A sum of squares for the XY model on two fused pentagons

Each site has a spin ½ with Pauli matrices X, Y, Z, and a string is a product of these. Enclose the lowest eigenvalue E₀ of
  (a) H = X₁X₂ − 3X₁X₅ + X₁X₈ + X₂X₃ + X₃X₄ + X₄X₅ + X₅X₆ + X₆X₇ + X₇X₈ + 2Y₁Y₂ − Y₁Y₅ + 2Y₁Y₈ − Y₂Y₃ − Y₃Y₄ + 2Y₄Y₅ + 2Y₅Y₆ − Y₆Y₇ − Y₇Y₈
  (b) H = −3X₁X₂ − 3X₁X₅ − 3X₁X₈ − 3X₂X₃ − 3X₃X₄ − 3X₄X₅ − 3X₅X₆ − 3X₆X₇ − 3X₇X₈ − 2Y₁Y₂ − 2Y₁Y₅ − 2Y₁Y₈ − 2Y₂Y₃ − 2Y₃Y₄ − 2Y₄Y₅ − 2Y₅Y₆ − 2Y₆Y₇ − 2Y₇Y₈

Bounds are rounded outwards (lower ones down, upper ones up). Unless stated otherwise, percentages come from the rounded numbers as printed.

(a) Giving each term its own lowest eigenvalue, E₀ ≥ −24. The aim is to write the energy as a constant plus squares A†A, whose means cannot be negative. H is unchanged by the site permutations (1 5)(2 4)(6 8) and (2 8)(3 7)(4 6). Average the ground state over the group that these generate, and write ≃ between operators that then have equal means. Then H ≃ 4X₁X₂ − 3X₁X₅ + 4X₂X₃ + 8Y₁Y₂ − Y₁Y₅ − 4Y₂Y₃. In A†A, two strings with real coefficients leave a cross term only if they commute, and a relative factor i reverses that. Take
  A₁ = 9 − 3X₁X₅ + 3X₁X₈ + 6Y₁Y₂ + 3iX₂Z₃Y₄ − 2iY₃Z₄X₅
    A₁†A₁ = 148 − 54X₁X₅ + 54X₁X₈ + 108Y₁Y₂ − 18X₅X₈ + 36Y₁Z₂Z₃Y₄ − 12X₂X₃X₄X₅ ≃ 148 − 54X₁X₅ + 54X₁X₂ + 108Y₁Y₂ − 18X₁X₄ + 36Y₁Z₂Z₃Y₄ − 12X₁X₂X₃X₄
  A₂ = 6 + 4X₂X₃ + X₄X₅ − 4Y₃Y₄ + 3iY₁Z₂X₃
    A₂†A₂ = 78 + 48X₂X₃ + 12X₄X₅ − 48Y₃Y₄ + 8X₂X₃X₄X₅ + 24Y₁Y₂ − 24Y₁Z₂Z₃Y₄ ≃ 78 + 48X₂X₃ + 12X₁X₂ − 48Y₂Y₃ + 8X₁X₂X₃X₄ + 24Y₁Y₂ − 24Y₁Z₂Z₃Y₄
  A₃ = 3X₅ + 2X₈ − 2iY₁Z₅
    A₃†A₃ = 17 + 12X₅X₈ − 12Y₁Y₅ ≃ 17 + 12X₁X₄ − 12Y₁Y₅
Let W = 2A₁†A₁ + 3A₂†A₂ + 3A₃†A₃, and compare it with the energy term by term:
operator | coefficient in W | in 36H
X₁X₂ | 2·54 + 3·12 = 144 | 144
X₁X₅ | 2·(−54) = −108 | −108
X₂X₃ | 3·48 = 144 | 144
Y₁Y₂ | 2·108 + 3·24 = 288 | 288
Y₁Y₅ | 3·(−12) = −36 | −36
Y₂Y₃ | 3·(−48) = −144 | −144
X₁X₄ | 2·(−18) + 3·12 = 0 | 0
Y₁Z₂Z₃Y₄ | 2·36 + 3·(−24) = 0 | 0
X₁X₂X₃X₄ | 2·(−12) + 3·8 = 0 | 0
1 | 2·148 + 3·78 + 3·17 = 581 | 0
So 36H ≃ W − 581. As ⟨W⟩ ≥ 0, E₀ ≥ −581/36 ≥ −16.1389.

For an upper bound, take these blocks side by side (unnormalized, with Z = 1 on ↑):
  3i|↑↑↑⟩ + 6|↑↑↓⟩ − 5|↑↓↑⟩ + 5i|↑↓↓⟩ + 5|↓↑↑⟩ − 5i|↓↑↓⟩ + 6i|↓↓↑⟩ + 3|↓↓↓⟩ on sites 1, 4 and 5, with ⟨X₁⟩ = ⟨X₄⟩ = ⟨X₅⟩ = 0, ⟨Y₁⟩ = ⟨Y₄Y₅⟩ = −18/19, ⟨Y₄⟩ = ⟨Y₁Y₅⟩ = 18/19, ⟨Y₅⟩ = −86/95, ⟨X₁X₅⟩ = 6/19, ⟨X₄X₅⟩ = −6/19
  3|↑↑⟩ + 2i|↑↓⟩ + 2i|↓↑⟩ − 3|↓↓⟩ on sites 2 and 3, with ⟨X₂⟩ = ⟨X₃⟩ = 0, ⟨Y₂⟩ = ⟨Y₃⟩ = 12/13, ⟨X₂X₃⟩ = −5/13, ⟨Y₂Y₃⟩ = 1
  4|↑↑↑⟩ + 3i|↑↑↓⟩ + 2i|↑↓↑⟩ − 3|↑↓↓⟩ + 3i|↓↑↑⟩ − 2|↓↑↓⟩ − 3|↓↓↑⟩ − 4i|↓↓↓⟩ on sites 6, 7 and 8, with ⟨X₆⟩ = ⟨X₈⟩ = 0, ⟨Y₆⟩ = ⟨Y₈⟩ = ⟨Y₆Y₇⟩ = ⟨Y₇Y₈⟩ = 18/19, ⟨X₆X₇⟩ = ⟨X₇X₈⟩ = −6/19
A term's mean is the product of its parts' means in the blocks. This gives ⟨H⟩ = −3·(6/19) − 5/13 − 6/19 − 6/19 − 6/19 + 2·(−18/19)·(12/13) − 18/19 + 2·(−18/19)·(18/19) − 1 − (12/13)·(18/19) + 2·(−18/19) + 2·(−86/95)·(18/19) − 18/19 − 18/19 ≤ −14.1499.

Hence −16.1389 ≤ E₀ ≤ −14.1499, a gap of 14% of the trial energy's depth below the spectrum's mean (at 0). Numerically (uncertified) E₀ ≈ −15.1253, so the lower bound has 51% of the slack. Of the unrounded lower bound's slack in the ground state, in shares rounded to add up, the squares in turn hold 46%, 15%, 39%.

(b) Term by term, E₀ ≥ −45. Average as before. Then H ≃ −12X₁X₂ − 3X₁X₅ − 12X₂X₃ − 8Y₁Y₂ − 2Y₁Y₅ − 8Y₂Y₃. Take
  A₁ = 11 − 8X₁X₅ − 4Y₁Y₈ − 4Y₄Y₅
    A₁² = 217 − 176X₁X₅ − 88Y₁Y₈ − 88Y₄Y₅ + 32Y₁Y₄Y₅Y₈ ≃ 217 − 176X₁X₅ − 176Y₁Y₂ + 32Y₁Y₂Y₅Y₆
  A₂ = 5 − 2X₅X₆ − 3X₇X₈ − 2Y₆Y₇
    A₂² = 42 − 20X₅X₆ − 30X₇X₈ − 20Y₆Y₇ + 12X₅X₆X₇X₈ ≃ 42 − 20X₁X₂ − 30X₂X₃ − 20Y₂Y₃ + 12X₁X₂X₃X₄
  A₃ = 3Y₁Y₅ + 3Y₁Y₈ − 5Y₄Y₅ + 6iX₁Z₂Y₃ − 6iY₂Z₃X₄
    A₃†A₃ = 115 + 18Y₅Y₈ − 30Y₁Y₄ + 36Z₁Z₂Y₃Y₅ − 30Y₁Y₄Y₅Y₈ + 36Z₁Z₂Y₃Y₈ + 60Y₂Z₃Z₄Y₅ − 72X₁X₂X₃X₄ ≃ 115 − 12Y₁Y₄ + 36Z₁Z₂Y₃Y₅ − 30Y₁Y₂Y₅Y₆ + 36Z₁Z₂Y₃Y₈ + 60Y₁Z₂Z₃Y₄ − 72X₁X₂X₃X₄
  A₄ = 10 − 10X₄X₅ − 2Y₁Y₅ − 2Y₅Y₆ + 3iY₃Z₄X₅
    A₄†A₄ = 217 − 200X₄X₅ − 40Y₁Y₅ − 40Y₅Y₆ − 60Y₃Y₄ + 8Y₁Y₆ − 12Y₁Y₃Z₄Z₅ − 12Y₃Z₄Z₅Y₆ ≃ 217 − 200X₁X₂ − 40Y₁Y₅ − 40Y₁Y₂ − 60Y₂Y₃ + 8Y₁Y₄ − 12Z₁Z₂Y₃Y₅ − 12Z₁Z₂Y₃Y₈
  A₅ = 3X₂ − 3X₃ − iY₁Z₂ + iZ₃Y₄
    A₅†A₅ = 20 − 18X₂X₃ − 6Y₁Y₂ − 6Y₃Y₄ − 2Y₁Z₂Z₃Y₄ ≃ 20 − 18X₂X₃ − 6Y₁Y₂ − 6Y₂Y₃ − 2Y₁Z₂Z₃Y₄
Let W = A₁² + 6A₂² + A₃†A₃ + 3A₄†A₄ + 30A₅†A₅:
operator | in W | in 60H
X₁X₂ | 6·(−20) + 3·(−200) = −720 | −720
X₁X₅ | −176 | −180
X₂X₃ | 6·(−30) + 30·(−18) = −720 | −720
Y₁Y₂ | −176 + 3·(−40) + 30·(−6) = −476 | −480
Y₁Y₅ | 3·(−40) = −120 | −120
Y₂Y₃ | 6·(−20) + 3·(−60) + 30·(−6) = −480 | −480
Y₁Y₂Y₅Y₆ | 32 − 30 = 2 | 0
X₁X₂X₃X₄ | 6·12 − 72 = 0 | 0
Y₁Y₄ | −12 + 3·8 = 12 | 0
Z₁Z₂Y₃Y₅ | 36 + 3·(−12) = 0 | 0
Z₁Z₂Y₃Y₈ | 36 + 3·(−12) = 0 | 0
Y₁Z₂Z₃Y₄ | 60 + 30·(−2) = 0 | 0
1 | 217 + 6·42 + 115 + 3·217 + 30·20 = 1835 | 0
So 60H ≃ W − 1835 − 4X₁X₅ − 4Y₁Y₂ − 2Y₁Y₂Y₅Y₆ − 12Y₁Y₄. As ⟨W⟩ ≥ 0 and no string's mean exceeds 1 in size, E₀ ≥ (−1835 − 4 − 4 − 2 − 12)/60 = −30.95.

For an upper bound, take these blocks side by side:
  4|↑↑⟩ + 5|↑↓⟩ + 5|↓↑⟩ + 4|↓↓⟩ on sites 1 and 5, with ⟨X₁⟩ = ⟨X₅⟩ = 40/41, ⟨Y₁⟩ = ⟨Y₅⟩ = 0, ⟨X₁X₅⟩ = 1, ⟨Y₁Y₅⟩ = 9/41
  2|↑↑↑⟩ + 3|↑↑↓⟩ + 4|↑↓↑⟩ + 3|↑↓↓⟩ + 3|↓↑↑⟩ + 4|↓↑↓⟩ + 3|↓↓↑⟩ + 2|↓↓↓⟩ on sites 2, 3 and 4, with ⟨X₂⟩ = ⟨X₄⟩ = ⟨X₂X₃⟩ = ⟨X₃X₄⟩ = 18/19, ⟨Y₂⟩ = ⟨Y₄⟩ = 0, ⟨Y₂Y₃⟩ = ⟨Y₃Y₄⟩ = 6/19
  2|↑↑↑⟩ + 3|↑↑↓⟩ + 4|↑↓↑⟩ + 3|↑↓↓⟩ + 3|↓↑↑⟩ + 4|↓↑↓⟩ + 3|↓↓↑⟩ + 2|↓↓↓⟩ on sites 6, 7 and 8, with ⟨X₆⟩ = ⟨X₈⟩ = ⟨X₆X₇⟩ = ⟨X₇X₈⟩ = 18/19, ⟨Y₆⟩ = ⟨Y₈⟩ = 0, ⟨Y₆Y₇⟩ = ⟨Y₇Y₈⟩ = 6/19
This gives ⟨H⟩ = −3·(40/41)·(18/19) − 3 − 3·(40/41)·(18/19) − 3·(18/19) − 3·(18/19) − 3·(18/19)·(40/41) − 3·(40/41)·(18/19) − 3·(18/19) − 3·(18/19) − 2·(9/41) − 2·(6/19) − 2·(6/19) − 2·(6/19) − 2·(6/19) ≤ −28.4249.

Hence −30.95 ≤ E₀ ≤ −28.4249, a gap of 8.9% of the trial energy's depth below the spectrum's mean (at 0). Numerically E₀ ≈ −29.7289, so the upper bound has 52% of the slack. The squares hold 28%, 7%, 35%, 6%, 4%, and the leftover terms 20%.